A separable force with a repulsive part

(a) An s wave u(r), with u(0) = 0, has the energy ∫u′² − g(∫Au)² + h(∫Bu)², where A = e^(−2r), B = e^(−4r), g = 36 and h = 6. Enclose its lowest energy E₀.
(b) As in (a), with h = 24.
(c) As in (a), with h = 48.

Bounds are rounded outwards (lower ones down, upper ones up), and the test's values are rounded towards 1. Gaps and percentages come from the rounded numbers as printed.

(a) Dropping both positive terms, E₀ ≥ −g∫A² = −36(1/4) = −9. To keep the kinetic energy, let [·, ·] be the form of the inverse of κ² − d²/dr², so that [e^(−ar), e^(−br)] = 1/((a + b)(a + κ)(b + κ)). By Cauchy–Schwarz, E₀ ≥ −κ² exactly when g([A, A] − [A, B]²/(1/h + [B, B])) ≤ 1.

Without the repulsion, κ = 9/8 passes, as g[A, A] = 36(16/625) = 576/625 ≤ 1. So E₀ ≥ −81/64.

At κ = 1, [A, A] = 1/36, [A, B] = 1/90 and [B, B] = 1/200. The test gives 36(1/36 − (1/90)²/(103/600)) ≤ 0.975, so E₀ ≥ −1.

At κ = 9/10, [A, A] = 25/841, [A, B] = 50/4263 and [B, B] = 25/4802. The test gives 36(25/841 − (50/4263)²/(1238/7203)) ≥ 1.041, so E₀ < −81/100.

So −1.000 ≤ E₀ ≤ −0.810, a gap of 21% of the binding energy. Numerically (uncertified) E₀ ≈ −0.9222. On the same scale the lower bounds −9.000, −1.266 and −1.000 miss it by 876%, 37% and 8.4%, and the upper by 12%.

(b) Dropping both positive terms, E₀ ≥ −g∫A² = −36(1/4) = −9.

Without the repulsion, κ = 9/8 passes, as g[A, A] = 36(16/625) = 576/625 ≤ 1. So E₀ ≥ −81/64.

At κ = 7/8, [A, A] = 16/529, [A, B] = 32/2691 and [B, B] = 8/1521. The test gives 36(16/529 − (32/2691)²/(571/12168)) ≤ 0.981, so E₀ ≥ −49/64.

At κ = 4/5, [A, A] = 25/784, [A, B] = 25/2016 and [B, B] = 25/4608. The test gives 36(25/784 − (25/2016)²/(217/4608)) ≥ 1.03, so E₀ < −16/25.

So −0.766 ≤ E₀ ≤ −0.640, a gap of 18% of the binding energy. Numerically (uncertified) E₀ ≈ −0.7138. On the same scale the lower bounds −9.000, −1.266 and −0.766 miss it by 1161%, 77% and 7.3%, and the upper by 10%.

(c) Dropping both positive terms, E₀ ≥ −g∫A² = −36(1/4) = −9.

Without the repulsion, κ = 9/8 passes, as g[A, A] = 36(16/625) = 576/625 ≤ 1. So E₀ ≥ −81/64.

At κ = 3/4, [A, A] = 4/121, [A, B] = 8/627 and [B, B] = 2/361. The test gives 36(4/121 − (8/627)²/(457/17328)) ≤ 0.968, so E₀ ≥ −9/16.

At κ = 2/3, [A, A] = 9/256, [A, B] = 3/224 and [B, B] = 9/1568. The test gives 36(9/256 − (3/224)²/(125/4704)) ≥ 1.022, so E₀ < −4/9.

So −0.563 ≤ E₀ ≤ −0.444, a gap of 24% of the binding energy. Numerically (uncertified) E₀ ≈ −0.4903. On the same scale the lower bounds −9.000, −1.266 and −0.563 miss it by 1736%, 158% and 15%, and the upper by 9.4%.